Delsarte–Yudin and Cohn–Woo three-point bounds for 36 particles on the sphere S³ with the Coulomb repulsion 1/r

N = 36 classical particles lie on the unit sphere in ℝ⁴, and r is the chord between two. The energy E sums 1/r over all 630 pairs, and E₀ is its minimum.

Bounds are rounded outwards (lower ones down, upper ones up). The percentages that pairs and triples leave or close come from the printed bounds, and shares of the slack are rounded so that they add up.

With t = x·y = 1 − r²/2, a pair has f(t) = 1/(2 − 2t)^(1/2). The zonal polynomials of S³ are P₁ = t, P₂ = (4t² − 1)/3, P₃ = 2t³ − t, P₄ = (16t⁴ − 12t² + 1)/5, P₅ = (16t⁵ − 16t³ + 3t)/3, P₆ = (64t⁶ − 80t⁴ + 24t² − 1)/7, … By the addition theorem, each structure factor S_k = 1 + (1/18) Σ_pairs P_k(t) is a sum of squares. For h = Σ c_k P_k,
E = 648 c₀ − 18 h(1) + Σ_pairs (f − h) + 18 Σ_(k≥1) c_k S_k,
so E₀ ≥ 648 c₀ − 18 h(1) if h ≤ f and c₁, c₂, … ≥ 0.

Where should h touch f? The uniform moments are ⟨t^j⟩ = 0, 1/4, 0, 1/8, 0, 5/64, 0, … If S₁ to S_m vanished, a particle's 35 partners would have Σ t^j = 36⟨t^j⟩ − 1 = −1, 8, −1, 7/2, −1, 29/16, −1, … up to j = m. Rule m, the Gauss or Radau quadrature for these sums, puts w partners at each root t of a polynomial. As f's derivatives are nonnegative, its Hermite interpolant there is an h ≤ f. Each has c_k ≥ 0, and proves E₀ ≥ 18 Σ w f. The last column is the rule's own 1 + Σ w P_(m+1)(t), which no real configuration can make negative. All entries are calculated from the unrounded t and w.
m | polynomial | t (w) | f(t) | lower bound | S_(m+1)
1 | 35t + 1 | −1/35 (35) | 0.6972 | 439.2 | −11
2 | (t + 1)(34t − 7) | −1 (6.8), 7/34 (28.2) | 0.5000, 0.7935 | 463.9 | −11
3 | 31t² + 3t − 7 | −0.526 (16.77), 0.429 (18.23) | 0.5724, 0.9360 | 479.89 | −5.1
4 | (t + 1)(42t² − 8t − 7) | −1 (2.3), −0.324 (18.51), 0.514 (14.19) | 0.5000, 0.6145, 1.015 | 484.62 | −4.6
5 | 22t³ + 6t² − 9t − 1 | −0.742 (7.56), −0.107 (16.4), 0.575 (11.04) | 0.5358, 0.6722, 1.085 | 487.009 | −1.4
6 | (t + 1)(64t³ + 6t² − 24t − 1) | −1 (0.77), −0.641 (8.85), −0.041 (15.08), 0.589 (10.31) | 0.5000, 0.5520, 0.6929, 1.102 | 487.367 | 1.4
At m = 7, 24t⁴ + 40t³ − 3t² − 15t − 1 has a root outside (−1, 1). Rule 6 has S₈ = 5.8, S₉ = −1.1, S₁₀ = −0.60, S₁₁ = 0.66, S₁₂ = 1.6. Imposing S_k ≥ 0 up to k = 22 gives 487.436.

For an explicit h of degree 5, round the nodes to −0.7, −0.7, −0.1, −0.1, 0.6, 0.6 (doubled where h is tangent). Calculated unrounded and shown to 6 decimals, f's divided differences are
order 0: 0.542326, 0.542326, 0.6742, 0.6742, 1.118034, 1.118034
order 1: 0.159508, 0.21979, 0.306454, 0.634049, 1.397542
order 2: 0.10047, 0.144442, 0.467992, 1.090705
order 3: 0.073286, 0.248885, 0.889591
order 4: 0.135076, 0.492851
order 5: 0.275212
h = 0.542326 + 0.159508(t + 0.7) + 0.10047(t + 0.7)² + 0.073286(t + 0.7)²(t + 0.1) + 0.135076(t + 0.7)²(t + 0.1)² + 0.275212(t + 0.7)²(t + 0.1)²(t − 0.6)
= 0.706655 + 0.344319t + 0.217783t² + 0.239869t³ + 0.410287t⁴ + 0.275212t⁵
= 0.812387 + 0.550257 P₁ + 0.394124 P₂ + 0.25754 P₃ + 0.128215 P₄ + 0.051602 P₅.
Here f − h = (t + 0.7)²(t + 0.1)²(t − 0.6)² f⁽⁶⁾(ξ)/720 ≥ 0, h(1) = 2.194125 and E₀ ≥ 486.93.

Could real particles follow rule 6? Call its shells A, B, C, D. The polynomials ℓ_a = Σ ℓ_ak P_k that are 1 on shell a and 0 on the others are −0.0143 − 0.2286 P₁ − 0.1286 P₂ − 0.9143 P₃, 0.3357 − 0.2701 P₁ + 1.2834 P₂ + 1.8892 P₃, 0.3152 − 0.4839 P₁ − 2.1804 P₂ − 1.3813 P₃, 0.3634 + 0.9826 P₁ + 1.0256 P₂ + 0.4064 P₃. Sums of their products would be uniform averages, so a pair in shell c, at t, would carry 36 Σ ℓ_ak ℓ_bk P_k(t)/n_k − ℓ_a(1)δ_bc − ℓ_b(1)δ_ac triangles with the other sides a and b, where n_k = 1, 4, 9, 16 counts harmonics. The table uses the unrounded t and ℓ, and takes each triangle on one of its sides.
ab on c | Gram determinant | count
AA on A | −4 | 0.294
AB on A | −2.692 | −0.74
AC on A | −1.085 | 0.853
AD on A | −0.169 | −0.635
BB on A | −1.643 | 1.958
BC on A | −0.466 | −2.689
BD on A | −0.003 | 10.318
CC on A | −0.007 | 16.192
CD on A | −0.299 | 0.721
DD on A | −1.385 | −0.099
BB on B | −0.758 | −0.51
BC on B | 0.143 | 3.715
BD on B | 0.316 | 4.47
CC on B | 0.584 | 6.792
CD on B | 0.272 | 4.805
DD on B | −0.547 | 0.13
CC on C | 0.995 | 4.832
CD on C | 0.652 | 4.432
DD on C | 0.277 | 3.018
DD on D | 0.369 | 4.786
The count is negative for AB on A, AD on A, BC on A, DD on A and BB on B. The count is positive, although a negative determinant forbids the triangle, for AA on A, AC on A, BB on A, BD on A, CC on A, CD on A and DD on B.

For three distinct particles x, y, z let u = x·y, v = x·z, p = y·z − uv and q = (1 − u²)(1 − v²). The zonal polynomials of the azimuths about x become Q₀ = 1, Q₁ = p, Q₂ = (3p² − q)/2, Q₃ = (5p³ − 3pq)/2, Q₄ = (35p⁴ − 30p²q + 3q²)/8, Q₅ = (63p⁵ − 70p³q + 15pq²)/8, … Averaged over triples, M_k[i, j] = 34⟨u^i v^j Q_k⟩ + ⟨u^(i+j) (1 − u²)^k⟩ is positive semidefinite, by the same addition theorem, and the Gram determinant requires q ≥ p². A semidefinite program adds this up to total degree D, and interval arithmetic verifies its bound.
D | moments | nearest shells t (w) with w > 0.06, uncertified | lower bound | seconds
12 | 101 | …, −0.67 (7.1), −0.42 (0.4), −0.26 (5.1), 0.02 (11.4), 0.59 (10) | no gain | 1.4
14 | 146 | …, −0.29 (4.4), −0.01 (11), 0.16 (1.4), 0.58 (6.5), 0.61 (3.4) | 487.474 | 2.4
16 | 203 | …, −0.2 (6.1), 0.05 (9.4), 0.38 (0.5), 0.6 (9.5), 0.69 (0.1) | 487.523 | 16

The best of 1000 numerical descents has, numerically, 9 kinds of site, with t from −0.986 to 0.677. Its verified energy gives 487.523 ≤ E₀ ≤ 487.747. Random positions average 534.76, so the correlation energy (the amount that the upper bound saves) is 47.01. Pairs alone leave 0.66% of the correlation energy. Triples close 0% of that at D = 12, 12.2% at D = 14 and 28.0% at D = 16, leaving 0.48%.

At D = 16 the gain over pairs (uncertified) falls to 23% without M₁, 49% without M₂, 38% without M₃, 92% without M₄ and 92% without M₅. It stays above 95% without any one of q ≥ p² and M₀. These tests don't cover the other constraints. S₁ to S₁₀ are 0, 0.00053, 0, 0.00075, 0, 0.046, 2.2, 3.4, 0.61, 0 in the relaxed optimum (where 0 means under 10⁻⁴) and 3.3×10⁻⁸, 0.00062, 0.0011, 0.0084, 0.027, 0.086, 2.6, 2.6, 0.55, 0.39 in the trial. On the trial, the certificate's slack comes from penalized triangles (47%), M₂ (9%), M₄ (9%), the S_k (8%), M₃ (8%), M₁ (7%) and smaller terms (12%). No pair's slack can exceed the gap, so interval bounds on it show that a ground state has every r ≥ 0.35.